Ising model on the square bilayer, with J₁, J₁′, J₂, J₂′, J₄ and J₅

The infinite square bilayer consists of the integer points (x, y, z) with z = 0 or 1, with metric R² = x² + y² + z². Each site has a spin σ = ±1, and H = Σ J σᵢσⱼ, counting each pair once, with couplings labelled by symmetry class.

class | R² | example | pairs per site
1 | 1 | (0,0,0) to (1,0,0), Δz = 0 | 2
1′ | 1 | (0,0,0) to (0,0,1), Δz = ±1 | 1/2
2 | 2 | (0,0,0) to (1,0,1), Δz = ±1 | 2
2′ | 2 | (0,0,0) to (1,1,0), Δz = 0 | 2
4 | 4 | (0,0,0) to (2,0,0) | 2
5 | 5 | (0,0,0) to (2,1,0), Δz = 0 | 4

Bound the ground-state energy per site, E₀, for (J₁, J₁′, J₂, J₂′, J₄, J₅) = (4, 4, −1, −1, 1, −1), (3, −1, 1, 1, 1, −1), (−10, −10, 4, 4, −3, 1), (6, −2, 3, 2, 6, 1) and (12, 9, 3, 12, 7, 5).

With spatial averages C = ⟨σᵢσⱼ⟩, the energy per site is E = 2J₁C₁ + (1/2)J₁′C₁′ + 2J₂C₂ + 2J₂′C₂′ + 2J₄C₄ + 4J₅C₅. An inequality that holds in every state of a small cluster can be averaged over all the cluster's symmetry images. That makes it a linear constraint on these moments in any configuration, periodic or not. Below, a, b, c, … are the values on a cluster's sites, in order, and brackets give the classes of their pairs. Each step adds a constraint that the last optimum violates, and minimizes E again. The steps were picked from a wider search, with the final certificate known.

For (4, 4, −1, −1, 1, −1), E = 8C₁ + 2C₁′ − 2C₂ − 2C₂′ + 2C₄ − 4C₅. Term by term, E ≥ −20 at the moments (C₁, C₁′, C₂, C₂′, C₄, C₅) = (−1, −1, 1, 1, −1, 1).
On the triangle a (0,0,0), b (2,0,0), c (1,2,0) [ab in class 4; ac, bc in 5], ⟨(a+b−c)²⟩ = 3 + 2C₄ − 4C₅ ≥ 1, as the sum is odd, so L₁ = 1 + C₄ − 2C₅ ≥ 0. It was −2 at the last optimum; now linear programming gives E ≥ −16 at (−1, −1, 1, 1, −1, 0).
On the triangle a (0,0,0), b (1,0,0), c (2,1,0) [ab in 1; bc in 2′; ac in 5], (a+b−c)² ≥ 1 gives L₂ = 1 + C₁ − C₂′ − C₅ ≥ 0. It was −1; now E ≥ −14 at (−1, −1, 1, 0, −1, 0).
On (0,0,0), (1,0,0), (2,0,0) [ab, bc in 1; ac in 4], (a+b+c)² ≥ 1 gives L₃ = 1 + 2C₁ + C₄ ≥ 0. It was −2; now E ≥ −12 at (−1, −1, 1, −1, 1, 1).
On (0,0,0), (2,0,0), (0,1,0) [ac in 1; ab in 4; bc in 5], (a−b+c)² ≥ 1 gives L₄ = 1 + C₁ − C₄ − C₅ ≥ 0. It was −2; now E ≥ −10 at (−1/2, −1, 1, 0, 0, 1/2).
On (0,0,0), (1,0,0), (0,0,1) [ab in 1; ac in 1′; bc in 2], (a−b+c)² ≥ 1 gives L₅ = 1 − C₁ + C₁′ − C₂ ≥ 0. It was −1/2; now E ≥ −9 at (−1/2, −1, 1/2, 0, 0, 1/2).
The certificate is E + 9 = (1/4)L₁ + 2L₂ + (13/4)L₃ + (3/2)L₄ + 2L₅, in which no term is negative. From above, a search of periodic cells suggests σ = −1 only where 2x + y + 2z ≡ 0, 1 mod 4 (8-site cell). Per cell 12 of 16, 4 of 4, 4 of 16, 8 of 16, 8 of 16 and 8 of 32 pairs are antiparallel, which matches the optimum, so E₀ = −9.
Relative to the ordering energy (a uniformly random configuration’s energy minus this one’s), 9, the gap went 122%, 78%, 56%, 33%, 11%, 0, and dropping one constraint reopens it to 3.7% (L₁), 22% (L₂), 56% (L₃), 33% (L₄) or 11% (L₅). For general couplings the multipliers are (J₂ + 2J₂′ + 2J₄ − J₁ − 6J₅)/4 on L₁, −2J₂′ on L₂, (3J₁ − 3J₂ + 2J₂′ + 2J₄ + 2J₅)/4 on L₃, (J₁ − J₂ + 2J₂′ − 2J₄ − 2J₅)/2 on L₄, −2J₂ on L₅ and (J₁′ + 4J₂)/2 on (1 + C₁′). Varying J₂ alone, the proof holds for −1 ≤ J₂ ≤ 0.

For (3, −1, 1, 1, 1, −1), E = 6C₁ − (1/2)C₁′ + 2C₂ + 2C₂′ + 2C₄ − 4C₅. With L₁ to L₅, E ≥ −19/2 at (−1/2, 1, −1, −1, 0, 1/2).
On (0,0,0), (1,0,0), (0,1,0) [ab, ac in 1; bc in 2′], (a+b+c)² ≥ 1 gives L₆ = 1 + 2C₁ + C₂′ ≥ 0. It was −1; now E ≥ −15/2 at (−1/2, 1, −1, 0, 0, 1/2).
On (1,0,0), (0,1,0), (0,0,1) [ac, bc in 2; ab in 2′], (a+b+c)² ≥ 1 gives L₇ = 1 + 2C₂ + C₂′ ≥ 0. It was −1; now E ≥ −13/2 at (−1/2, 1, −1/2, 0, 0, 1/2).
The certificate is E + 13/2 = (3/2)L₁ + (3/2)L₃ + L₄ + L₆ + L₇ + (1/2)(1 − C₁′). Take σ = −1 only where 2x + y ≡ 0, 1 mod 4 (8-site cell). Per cell 12 of 16, 0 of 4, 12 of 16, 8 of 16, 8 of 16 and 8 of 32 pairs are antiparallel, which matches the optimum, so E₀ = −13/2.
Relative to the ordering energy, 13/2, the gap went 46%, 15%, 0, and dropping one constraint reopens it to 31% (L₁), 10% (L₃), 15% (L₆) or 15% (L₇). Dropping just L₄ costs nothing. The simpler choice of σ = +1 only where x − y ≡ 0 mod 3 (6-site cell) has moments (−1/3, 1, −1/3, 1/3, −1/3, 1/3), so the certificate's nonzero terms are L₄ = 2/3, L₆ = 2/3 and L₇ = 2/3, and it lies 2/3 + 2/3 + 2/3 = 2 above the lower bound.

For (−10, −10, 4, 4, −3, 1), E = −20C₁ − 5C₁′ + 8C₂ + 8C₂′ − 6C₄ + 4C₅. With L₁ to L₇, E ≥ −43 at (1, 1, 0, −1, 1, −1).
On the sites of L₆, (b+c−a)² ≥ 1 gives L₈ = 1 − 2C₁ + C₂′ ≥ 0. It was −2; now E ≥ −35 at (1, 1, −1, 1, 1, −1).
On the sites of L₅, (b+c−a)² ≥ 1 gives L₉ = 1 − C₁ − C₁′ + C₂ ≥ 0. It was −2; now E ≥ −25 at (1, −1, −1, 1, 1, −1).
On the sites of L₄, (b+c−a)² ≥ 1 gives L₁₀ = 1 − C₁ − C₄ + C₅ ≥ 0. It was −2; now E ≥ −19 at (0, 1, 0, −1, 1, 0).
The certificate is E + 19 = 2L₇ + 6L₈ + 4L₉ + 4L₁₀ + (1 − C₁′) + 2(1 − C₄). Take σ = −1 only where y ≡ 0 mod 2 (4-site cell). Per cell 4 of 8, 0 of 2, 4 of 8, 8 of 8, 0 of 8 and 8 of 16 pairs are antiparallel, which matches the optimum, so E₀ = −19.
Relative to the ordering energy, 19, the gap went 126%, 84%, 32%, 0, and dropping one constraint reopens it to 16% (L₇), 58% (L₈), 42% (L₉) or 32% (L₁₀). As C₁ = (1/4)L₇ − (1/4)L₈ − (1/2)L₉ + (1/2)(1 − C₁′), any configuration within ε of E₀ has −(1/8)ε ≤ C₁ ≤ (1/2)ε.

For (6, −2, 3, 2, 6, 1), E = 12C₁ − C₁′ + 6C₂ + 4C₂′ + 12C₄ + 4C₅. With L₁ to L₁₀, E ≥ −21 at (0, 1, 0, −1, −1, −1).
On the sites of L₁, (a+b+c)² ≥ 1 gives L₁₁ = 1 + C₄ + 2C₅ ≥ 0. It was −2; now E ≥ −17 at (0, 1, 0, −1, −1, 0).
On (0,0,0), (2,0,0), (1,1,0) [ac, bc in 2′; ab in 4], (a+b+c)² ≥ 1 gives L₁₂ = 1 + 2C₂′ + C₄ ≥ 0. It was −2; now E ≥ −31/2 at (0, 1/2, −1/2, 0, −1, 0).
On (0,0,0), (2,0,0), (1,0,1) [ac, bc in 2; ab in 4], (a+b+c)² ≥ 1 gives L₁₃ = 1 + 2C₂ + C₄ ≥ 0. It was −1; now E ≥ −41/3 at (−1/3, 1, −1/3, −1/3, −1/3, −1/3).
On a (0,0,0), b (1,0,0), c (0,1,0), d (2,1,0), e (1,2,0) [ab, ac in 1; bc, bd, ce, de in 2′; be, cd in 4; ad, ae in 5], ⟨(a+b+c+d+e)²⟩ = 5 + 4C₁ + 8C₂′ + 4C₄ + 4C₅ ≥ 1, so L₁₄ = 1 + C₁ + 2C₂′ + C₄ + C₅ ≥ 0. It was −2/3; now E ≥ −13 at (0, 1, 0, 0, −1, 0).
The certificate is E + 13 = 5L₃ + L₁₁ + 3L₁₃ + 2L₁₄ + (1 − C₁′) + (1 + C₄). Take σ = −1 only where x − y ≡ 0, 1 mod 4 (8-site cell). Per cell 8 of 16, 0 of 4, 8 of 16, 8 of 16, 16 of 16 and 16 of 32 pairs are antiparallel, which matches the optimum, so E₀ = −13.
Relative to the ordering energy, 13, the gap went 62%, 31%, 19%, 5.1%, 0, and dropping one constraint reopens it to 51% (L₃), 15% (L₁₁), 19% (L₁₃) or 5.1% (L₁₄). For general couplings the multipliers are (2J₁ − J₂′)/2 on L₃, (4J₅ − J₂′)/2 on L₁₁, J₂ on L₁₃, J₂′ on L₁₄, −J₁′/2 on (1 − C₁′) and 2J₄ − J₁ − J₂ − 2J₅ on (1 + C₄). Varying J₂′ alone, the proof holds for 0 ≤ J₂′ ≤ 4.

For (12, 9, 3, 12, 7, 5), E = 24C₁ + (9/2)C₁′ + 6C₂ + 24C₂′ + 14C₄ + 20C₅. With L₁ to L₁₄, E ≥ −59/2 at (−1/2, −1, −1/2, 0, 0, −1/2).
On the sites of L₅, (a+b+c)² ≥ 1 gives L₁₅ = 1 + C₁ + C₁′ + C₂ ≥ 0. It was −1; now E ≥ −253/10 at (−2/5, −1/5, −2/5, −1/5, 3/5, −4/5).
On (0,0,0), (2,1,0), (1,2,0) [bc in 2′; ab, ac in 5], (a+b+c)² ≥ 1 gives L₁₆ = 1 + C₂′ + 2C₅ ≥ 0. It was −4/5; now E ≥ −25 at (−1/2, 0, −1/2, 0, 0, −1/2).
On a (0,−1,0), b (−1,0,0), c (0,0,0), d (1,0,0), e (0,1,0), f (1,1,0), g (0,0,1), add these lines, whose means follow the arrows:
  ac + bc + cd + ce + df + ef → 6C₁
  2cg → 2C₁′
  ag + bg + dg + eg → 4C₂
  ab + ad + be + de → 4C₂′
  ae + bd → 2C₄
  af + bf → 2C₅
Over 2⁷ states the least sum is −4, so L₁₇ = 2 + 3C₁ + C₁′ + 2C₂ + 2C₂′ + C₄ + C₅ ≥ 0. It was −1; now E ≥ −47/2 at (−1/2, −1, 1/2, 0, 0, −1/2).
On a (1,−1,0), b (0,0,0), c (1,0,0), d (2,0,0), e (−1,1,0), f (0,1,0), g (2,1,0), k (0,2,0), l (1,2,0), add:
  4(bc + bf) + 3(cd + dg + fk + kl) + ac + ef → 22C₁
  4(cf + cg + fl + gl) + ab + ad + be + ek → 20C₂′
  4(cl + fg) + 3(bd + bk) → 14C₄
  4(bg + bl) + 3(ck + df + dl + gk) + 2(ag + el) + af + ce → 26C₅
  2dk − 2ae → 0, in a further class 7, with R² = 8
Over 2⁹ states the least sum is −14, so L₁₈ = 7 + 11C₁ + 10C₂′ + 7C₄ + 13C₅ ≥ 0. It was −5; now E ≥ −37/2 at (−8/21, −1, 8/21, −5/21, −5/21, 2/21).
The certificate is E + 37/2 = (11/2)L₁₄ + 3L₁₅ + (3/2)L₁₇ + L₁₈. Take σ = −1 only where x − y + 2z ≡ 0, 1 mod 4 (8-site cell). Per cell 8 of 16, 4 of 4, 8 of 16, 8 of 16, 16 of 16 and 16 of 32 pairs are antiparallel, and the moments are (0, −1, 0, 0, −1, 0), so E₀ = −37/2.
Relative to the ordering energy, 37/2, the gap went 59%, 37%, 35%, 27%, 0, and dropping one constraint reopens it to 4.7% (L₁₄), 6.2% (L₁₇) or 27% (L₁₈). Dropping just L₁₅ costs nothing. The simpler choice of σ = −1 only where y + z ≡ 0 mod 2 (4-site cell) has moments (0, −1, 0, −1, 1, 0), so the certificate's nonzero term is L₁₈ = 4, and it lies 4 above the lower bound.

The searches whose results were kept took 0.2 s, with candidate clusters and inequalities already listed.